Combining N-representability conditions on a budget: 9 electrons in 7 orbitals of MnH₂F₂²⁻ with its Mn–F5 bond stretched to 2.55 Å

MnH₂F₂²⁻, tetrahedral at the metal, with its Mn–F5 bond stretched from 1.92 to 2.55 Å. Its heavy atoms lie in the xy plane. Bond lengths in Å: Mn–H2, Mn–H3 1.67. We keep 9 electrons in 7 localized ROHF/def2-SVP orbitals of the doublet, and freeze the other 38. Filled in the mean field: 1 = d(Mn), 2 = dyz(Mn), 3 = σ(Mn–H2), 4 = σ(Mn–H3). Half filled: 5 = d′(Mn). Empty: 6 = σ*(H2–Mn–H3), 7 = dxz(Mn).

H = Σ h_pq E_pq + ½ Σ (pq|rs)(E_pq E_rs − δ_qr E_ps), where E_pq = a_p†a_q + b_p†b_q, and a and b annihilate up and down electrons. Our bounds are for this finite model, defined by these rounded integrals, with h_pq = h_qp, (pq|rs) = (qp|rs) = (rs|pq) and all others zero. Repulsion integrals under 6 were replaced by their mean field. All energies are in millihartree.
h11 = −4485, h22 = −4480, h33 = −2565, h44 = −2565, h55 = −4453, h66 = −2069, h77 = −4355, h13 = −5, h14 = −5, h15 = 2, h16 = −11, h23 = −6, h24 = 6, h34 = −30, h35 = 95, h36 = 53, h37 = 377, h45 = 95, h46 = 53, h47 = −377, h56 = −184
(11|11) = 845, (11|22) = 773, (11|33) = 325, (11|44) = 325, (11|55) = 786, (11|66) = 349, (11|77) = 788, (22|22) = 848, (22|33) = 322, (22|44) = 322, (22|55) = 788, (22|66) = 350, (22|77) = 767, (33|33) = 528, (33|44) = 202, (33|55) = 318, (33|66) = 285, (33|77) = 329, (44|44) = 528, (44|55) = 318, (44|66) = 285, (44|77) = 329, (55|55) = 850, (55|66) = 348, (55|77) = 767, (66|66) = 286, (66|77) = 349, (77|77) = 814
(12|12) = 37, (15|15) = 29, (16|16) = 7, (17|17) = 20, (25|25) = 30, (26|26) = 6, (27|27) = 32, (36|36) = 41, (37|37) = 20, (46|46) = 41, (47|47) = 20, (56|56) = 9, (57|57) = 31, (67|67) = 12
(11|27) = −7, (11|35) = −18, (11|36) = −22, (11|37) = −75, (11|45) = −18, (11|46) = −22, (11|47) = 75, (11|56) = 36, (22|16) = 6, (22|35) = −20, (22|36) = −23, (22|37) = −71, (22|45) = −20, (22|46) = −23, (22|47) = 71, (22|56) = 40, (33|14) = 6, (33|25) = −7, (33|36) = 87, (33|37) = 25, (33|46) = −13, (33|47) = 18, (33|56) = 8, (33|67) = 22, (44|13) = 6, (44|25) = 7, (44|36) = −13, (44|37) = −18, (44|46) = 87, (44|47) = −25, (44|56) = 8, (44|67) = −22, (55|27) = 11, (55|35) = −18, (55|36) = −23, (55|37) = −73, (55|45) = −18, (55|46) = −23, (55|47) = 73, (55|56) = 41, (66|36) = 10, (66|37) = −9, (66|46) = 10, (66|47) = 9, (66|56) = 8, (77|15) = 6, (77|35) = −19, (77|36) = −18, (77|37) = −77, (77|45) = −19, (77|46) = −18, (77|47) = 77, (77|56) = 37
(12|57) = −13, (15|27) = 8, (25|57) = −6, (36|37) = 18, (36|67) = 10, (37|47) = −9, (46|47) = −18, (46|67) = −10

What is the best lower bound on the energy E of the lowest doublet that we can find, if the conditions that we add to P, Q and G may cost 3000 in all? The variational 2-RDM (two-electron reduced density matrix) lower bound, or bootstrap, is a semidefinite program. Its unknowns are the one- and two-body moments (expectation values), and it minimizes ⟨H⟩ under conditions that the true state meets. The moments that it finds, the minimizer, need not be those of any state. They can be taken real, and averaged over spin rotations. For an open shell, averaging over rotations makes the program smaller but the bound weaker. We start with the sum rules ⟨N⟩ = 9, ⟨E_pq N⟩ = 9⟨E_pq⟩ and ⟨S²⟩ = ¾, and with ⟨O†O⟩ ≥ 0 for every O that removes two electrons (the P condition), adds two (Q) or moves one (G).

For orbital 1, say, n1 = E11, m1 = 2 − n1, q1 = n1 − 1, S1 is its spin, and s1 and d1 project on single and double occupation. A configuration lists the number of electrons in each orbital. The upper bound comes from a trial state, here the lowest doublet eigenvector, at −16543.651. Its main configurations, with their weights rounded down, are 2222100 94.7%, 0222102 1.3%, 2022102 1.1%, 1122201 1.1%, 2122101 0.94%, 2220120 0.11%. Numbers are computed in floating point unless they are called proved. Proved bounds are rounded outwards. Unproved energies and gains can be off by 1 in their last digit, as we round them so that they add up. Working uses the printed numbers, an expectation value given without working uses the unrounded moments, and a 0 may be a small number rounded.

P, Q and G give −16547.961, which leaves a gap of 4.310. We show a few of the moments, rounded, in units of 10⁻⁴. We mostly pick ones that differ a lot from the trial state's, or that a test below depends on.
moment | meaning | trial state | minimizer
d6 | σ*(H2–Mn–H3) doubly occupied | 24 | 45
m1 | holes in d(Mn) | 407 | 1035
n7 | electrons in dxz(Mn) | 763 | 1461
q5n7 | excess electrons in d′(Mn) times electrons in dxz(Mn) | 121 | 807
S3·S5 | spin correlation of σ(Mn–H2) and d′(Mn) | 0 | −41
S5·S6 | spin correlation of d′(Mn) and σ*(H2–Mn–H3) | 0 | −59
E75² | a pair from d′(Mn) to dxz(Mn) | 10 | −695
Against the trial state, the minimizer changes the terms of H that move no electrons by +7.12. Among the others, it saves most on moving a pair from d′(Mn) to dxz(Mn) (−2.19), then two electrons from d(Mn) and dyz(Mn) to d′(Mn) and dxz(Mn) (−1.33), then an electron from dyz(Mn) to dxz(Mn) (−1.05).

Erdahl's T1 condition is ⟨O†O + OO†⟩ ≥ 0 for any sum O of products of three annihilators. The three-body terms cancel. T2 is like T1, but for products of a creator followed by two annihilators. The negative eigenvalues of the whole T1 matrix, over spin orbitals, add up to −1804 in those units, with most weight on products of the orbitals 277 (17%), 177 (16%), 155 (10%) and 255 (9%). Those of T2 add up to −8554, led by 1†27 (6%), 7†55 (5%), 2†17 (5%) and 5†57 (4%).

To find the numbered tests, we scan thousands of simple inequalities at the minimizer, and pick a few that it breaks, favouring short ones with a large estimated gain.

(1) An odd number of electrons in d′(Mn) leaves a net spin. With Y = q5 and T = 2 S3 + S5 + 2 S6, Y + 2Tz is odd, so its square is at least 1, and averaging over rotations gives 3Y² + 4T² ≥ 3.
⟨Y²⟩ = ⟨1 − s5⟩ = 10000 − 9404 = 596
⟨T²⟩ = ⟨3 s3 + ¾ s5 + 3 s6 + 4 S3·S5 + 8 S3·S6 + 4 S5·S6⟩ = 3(14) + ¾(9404) + 3(6) + 4(−41) + 8(−1) + 4(−59) = 6705
⟨3Y² + 4T² − 3⟩ = 3(596) + 4(6705) − 30000 = −1392, which is impossible. The trial state gives 189.

(2) An orbital that is empty or doubly occupied acts as a spin ½ (Anderson's pseudospin), which adding a pair flips. W = ¼[(n5 − 1)(n7 − 1) − (E57² + E75²)] is a product of the pseudospins of d′(Mn) and dxz(Mn). It is ¼ or −¾ if neither is singly occupied, and otherwise 0. So W ≤ ¼(1 − s5).
⟨¼(1 − s5) − W⟩ = ⟨¼ + ¼ q5 − ¼ s5 − ¼ q5n7 + ½ E75²⟩ = 2500 + ¼(562) − ¼(9404) − ¼(807) + ½(−695) ≈ −260, which is impossible. The trial state gives 39.

(3) The spin of σ*(H2–Mn–H3) can't pair fully with d(Mn), d′(Mn) and dxz(Mn) at once. They have spin j ≤ 3/2, and its product with a spin ½ is at least −(j + 1)/2. So S6·(S1 + S5 + S7) ≥ −(5/4) s6.
⟨(5/4) s6 + S1·S6 + S5·S6 + S6·S7⟩ = (5/4)(6) + (−9) + (−59) + (−9) = −69.5, which is impossible. The trial state gives 8.6.

(4) W = 2 S6·S7 + S5·S6 vanishes unless σ*(H2–Mn–H3) has an unpaired electron. If only orbital 7 has one too, W ≥ −3/2, and if only 5 has, W ≥ −¾. If both have, W is ¾ in the quartet and −¾ ± ½√3 in the doublets. So, rounding down, W ≥ −(13/8) s6.
⟨(13/8) s6 + 2 S6·S7 + S5·S6⟩ = (13/8)(6) + 2(−9) + (−59) ≈ −67, which is impossible. The trial state gives 5.8.

T2′ extends T2 by letting each of its two squares add its own single annihilators, on any of the same orbitals, to O. Braces limit O to some orbitals. Doublet or quartet limits O to that spin. We can ask that a few orbitals have a positive reduced density matrix, with only the electron numbers and spins that the other orbitals can complete. Its higher moments are new unknowns, shared with any other condition on those orbitals.
A condition's cost is its number of Lagrange multipliers: one for an equation or inequality, and r(r + 1)/2 for each spin block with r rows, which makes 3724 for P, Q and G. Its least eigenvalue is that of its matrix at the current minimizer, in the moments' units, with a row for each distinct product of operators. Its gain is the rise in the bound when we add it and solve again. A density matrix has a row for each allowed state. Higher moments are chosen to make the least eigenvalue as large as possible, even where kept conditions share them.
These are the candidates, each tried on its own. Some come from the tests. The others are of types drawn at random, with any orbitals picked from many choices for a large estimated gain, at this minimizer or at the one with another candidate added.
condition | cost | least eigenvalue | gain
(a) (4) alone | 1 | – | 0.113
(b) (3) alone | 1 | – | 0.127
(c) T1 on {1,2,5,7} | 220 | −267 | 0.988
(d) T2′ on {3,5,7} | 606 | −454 | 0.466
(e) density matrix of {1,2,5,7} | 847 | −12 | 2.500
(f) density matrix of {3,4,6,7} | 847 | −0.91 | 1.326
(g) T1 on {1,2,5,6,7} | 875 | −270 | 1.061
(h) quartet T2 on {1,3,4,6,7} | 1275 | −27 | 0.491

Do the gains add? We try some pairs.
conditions | cost | sum of their gains | gain together
(a) and (d) | 607 | 0.579 | 0.569
(a) and (g) | 876 | 1.174 | 1.148
(b) and (f) | 848 | 1.453 | 1.366
(c) and (e) | 1067 | 3.488 | 2.500
(d) and (e) | 1453 | 2.966 | 2.534
(d) and (g) | 1481 | 1.527 | 1.122
(d) and (h) | 1881 | 0.957 | 0.939
(e) and (f) | 1694 | 3.826 | 3.755
(e) and (h) | 2122 | 2.991 | 3.018
(f) and (g) | 1722 | 2.387 | 2.536
(f) and (h) | 2122 | 1.817 | 1.396
(g) and (h) | 2150 | 1.552 | 1.601
Of these pairs, (c) and (e) overlap most, by 0.988. (f) and (g) help each other most, by 0.149.

These are all the combinations that fit the budget and leave no room for another candidate.
conditions | cost | sum of their gains | gain together
(a), (b), (c), (d), (e) and (f) | 2522 | 5.520 | 3.780
(a), (b), (c), (d), (e) and (g) | 2550 | 5.255 | 2.621
(a), (b), (c), (d), (e) and (h) | 2950 | 4.685 | 3.071
(a), (b), (c), (d), (f) and (g) | 2550 | 4.081 | 2.581
(a), (b), (c), (d), (f) and (h) | 2950 | 3.511 | 2.613
(a), (b), (c), (d), (g) and (h) | 2978 | 3.246 | 1.696
(a), (b), (c), (e), (f) and (g) | 2791 | 6.115 | 3.775
(a), (b), (e), (f) and (h) | 2971 | 4.557 | 3.817
(a), (b), (e), (g) and (h) | 2999 | 4.292 | 3.064
(a), (b), (f), (g) and (h) | 2999 | 3.118 | 2.635
We keep (a), (b), (e), (f) and (h). Adding up the separate gains would have chosen (a), (b), (c), (e), (f) and (g), and lost 0.042.

The gap is now 0.493. What is still wrong with the minimizer?
moment | meaning | trial state | minimizer
d6 | σ*(H2–Mn–H3) doubly occupied | 24 | 29
n7 | electrons in dxz(Mn) | 763 | 833
S3·S5 | spin correlation of σ(Mn–H2) and d′(Mn) | 0 | −16
S4·S5 | spin correlation of σ(Mn–H3) and d′(Mn) | 0 | −16
E65 | an electron from d′(Mn) to σ*(H2–Mn–H3) | −12 | −73
Against the trial state, the minimizer changes the terms of H that move no electrons by +1.18. Among the others, it saves most on moving an electron from d′(Mn) to σ*(H2–Mn–H3) (−0.20), then a pair from σ(Mn–H2) to σ*(H2–Mn–H3) (−0.17), then a pair from σ(Mn–H3) to σ*(H2–Mn–H3) (−0.17).

The negative eigenvalues of T1 add up to −89, led by 277 (10%), 367 (9%), 467 (9%) and 356 (9%). Those of T2 add up to −705, led by 3†35 (6%), 4†45 (6%), 5†36 (4%) and 5†46 (4%).

(5) While σ*(H2–Mn–H3) holds one electron, the other orbitals have spin 0 or 1, to make ½ in all. Then S6·S = ½(S² + S6² − (S − S6)²) is ¾ or −¼. So S6·S ≥ −¼ s6.
⟨S6·S⟩ = ⟨¾ s6 + S1·S6 + S2·S6 + S3·S6 + S4·S6 + S5·S6 + S6·S7⟩ = ¾(17) + (−3) + (−5) + (−1) + (−1) + (−10) + (−9) = −16.25
⟨¼ s6 + S6·S⟩ = ¼(17) + (−16.25) = −12, which is impossible. The trial state gives 3.3.

(6) The spin of d′(Mn) can couple to σ(Mn–H3) only while that holds one electron, and S4·S5 is −¾ in a singlet and ¼ in a triplet. So S4·S5 ≥ −¾ s4.
⟨¾ s4 + S4·S5⟩ = ¾(8) + (−16) = −10, which is impossible. The trial state gives 3.6.

Leaving out each addition in turn would lose 0.000, 0.000, 2.394, 0.764 and 0.044. So (4), for one, could now be dropped. For comparison, P, Q and G would leave 2.091 with all of T1 at a cost of 6958, or 0.127 with all of T2′ at a cost of 74781.

For the member of the multiplet with Sz = S, which S₊ annihilates, instead of the average over rotations, P, Q and G alone would cost 10675 and leave an energy gap of 1.876.

For the conditions that we kept, the Lagrange multipliers write H as a constant plus terms with nonnegative expectation values (a sum-of-squares certificate, too long to print). Rounding them and the trial state, checking in exact arithmetic and rounding the result outwards proves −16544.144 ≤ E ≤ −16543.650.
Evaluating the certificate in the trial state shows where the remaining gap is, rounded so as to add up: 0.028 in P, 0.137 in Q, 0.233 in G, 0.005 in (4), 0.003 in (3), 0.036 in the density matrix of {1,2,5,7}, 0.036 in the density matrix of {3,4,6,7} and 0.015 in quartet T2 on {1,3,4,6,7}.